Is there a bond in the 2pπ state of NeH¹⁰⁺?

An electron in ℝ³ has H = −½Δ − 10/r_A − 1/r_B in atomic units, with A and B fixed R apart. In ξ = (r_A+r_B)/R and η = (r_B−r_A)/R, the level that becomes 2p in the united atom, 2pπ, has axial angular momentum m = 1, no node in ξ and no node in η. With its energy E(R), does W = E + 10/R have a well, or dip under its limit at infinite R?

Bounds are rounded outwards (lower ones down, upper ones up), with R²E rounded down, distances after "good to" up and chords' coefficients to the nearest. The percentage and the limit on t come from the printed numbers, and are rounded down.

At large R, 2pπ becomes A's n = 2 parabolic state with n₁ = 0, n₂ = 0, at −25/2. There W ≈ −25/2 + 9/R + 3/(50R³) (uncertified), which repels at long range through the charges 1 and 9 of the fragments.

With E = −2p²/R², 2r_Ar_B(H−E) is the sum of X = −∂(ξ²−1)∂ + 1/(ξ²−1) + p²(ξ²−1) − 11Rξ on ξ > 1 and Y = −∂(1−η²)∂ + 1/(1−η²) + p²(1−η²) − 9Rη on |η| < 1. X's lowest eigenvalue α and Y's lowest β grow with p and cancel at the level, so 2pπ lies above a trial energy exactly when α + β > 0 there. On Laguerre and Legendre series, X and Y are diagonal plus a sum of squares. Dropping the squares beyond a cut gives exact floors under α and β, and zeroing the coefficients beyond it gives ceilings. At R = 8, cuts at N Laguerre and L Legendre terms give:
N | L | W ≥ | W ≤ | above −25/2?
2 | 6 | −31.34 | −8.09 | undecided
2 | 8 | −22.26 | −9.97 | undecided
2 | 10 | −14.79 | −10.95 | undecided
2 | 12 | −11.88 | −11.29 | yes
2 | 14 | −11.43 | −11.36 | yes
2 | 16 | −11.38 | −11.37 | yes

By the virial theorem the product RE falls as R grows, with slope −⟨−½Δ⟩. So a floor under E at R keeps W ≥ −25/2 inwards as far as (RE + 10)/(−25/2). From R = 8:
E(8) ≥ −12.7, so RW ≥ 8×(−12.7) + 10 = −91.6, good to 7.33.
E(7.33) ≥ −12.7, so RW ≥ 7.33×(−12.7) + 10 = −83.091, good to 6.65.
E(6.65) ≥ −12.7, so RW ≥ 6.65×(−12.7) + 10 = −74.455, good to 5.96.
E(5.96) ≥ −12.7, so RW ≥ 5.96×(−12.7) + 10 = −65.692, good to 5.26.
E(5.26) ≥ −12.7, so RW ≥ 5.26×(−12.7) + 10 = −56.802, good to 4.55.
E(4.55) ≥ −12.8, so RW ≥ 4.55×(−12.8) + 10 = −48.24, good to 3.86.
E(3.86) ≥ −12.8, so RW ≥ 3.86×(−12.8) + 10 = −39.408, good to 3.16.
E(3.16) ≥ −12.9, so RW ≥ 3.16×(−12.9) + 10 = −30.764, good to 2.47.
E(2.47) ≥ −13, so RW ≥ 2.47×(−13) + 10 = −22.11, good to 1.77.
E(1.77) ≥ −13.1, so RW ≥ 1.77×(−13.1) + 10 = −13.187, good to 1.06.
E(1.06) ≥ −13.4, so RW ≥ 1.06×(−13.4) + 10 = −4.204, good to 0.34.
E(0.34) ≥ −14.5, so RW ≥ 0.34×(−14.5) + 10 = 5.07, which isn't negative.
These 12 steps (60 ms) prove W ≥ −25/2 for all R ≤ 8. They exclude neither a well above −25/2 nor one beyond 8. The 9/R alone would allow steps of 9/(25/2) ≈ 0.72; the first is 0.67, and the shortest but the last 0.67.

As the lowest level of its symmetry, 2pπ also has a concave R²E, since in lengths scaled by R it is the minimum of expectation values that are linear in R. So its chords are floors, and 5 of them (with coefficients shown rounded) do the same work:
0 to 0.5: R²E from 0 to −3.53, so W ≥ 2.94/R ≥ 5.880
0.5 to 1: R²E from −3.53 to −13.45, so W ≥ 6.39/R² − 9.84/R ≥ −3.450
1 to 2: R²E from −13.45 to −51.98, so W ≥ 25.08/R² − 28.53/R ≥ −8.114
2 to 4: R²E from −51.98 to −203.99, so W ≥ 100.03/R² − 66.005/R ≥ −10.889
4 to 8: R²E from −203.99 to −808, so W ≥ 400.02/R² − 141.003/R ≥ −12.426

At R = 8, E ≤ −12.624 lies at least 0.124 under −25/2, which is at least 9.92% of the repulsion 10/8. Multiplying both charges by t and dividing R by t multiplies E by t² and the repulsion by t³, so 2pπ would dip under its limit for t < 0.0992.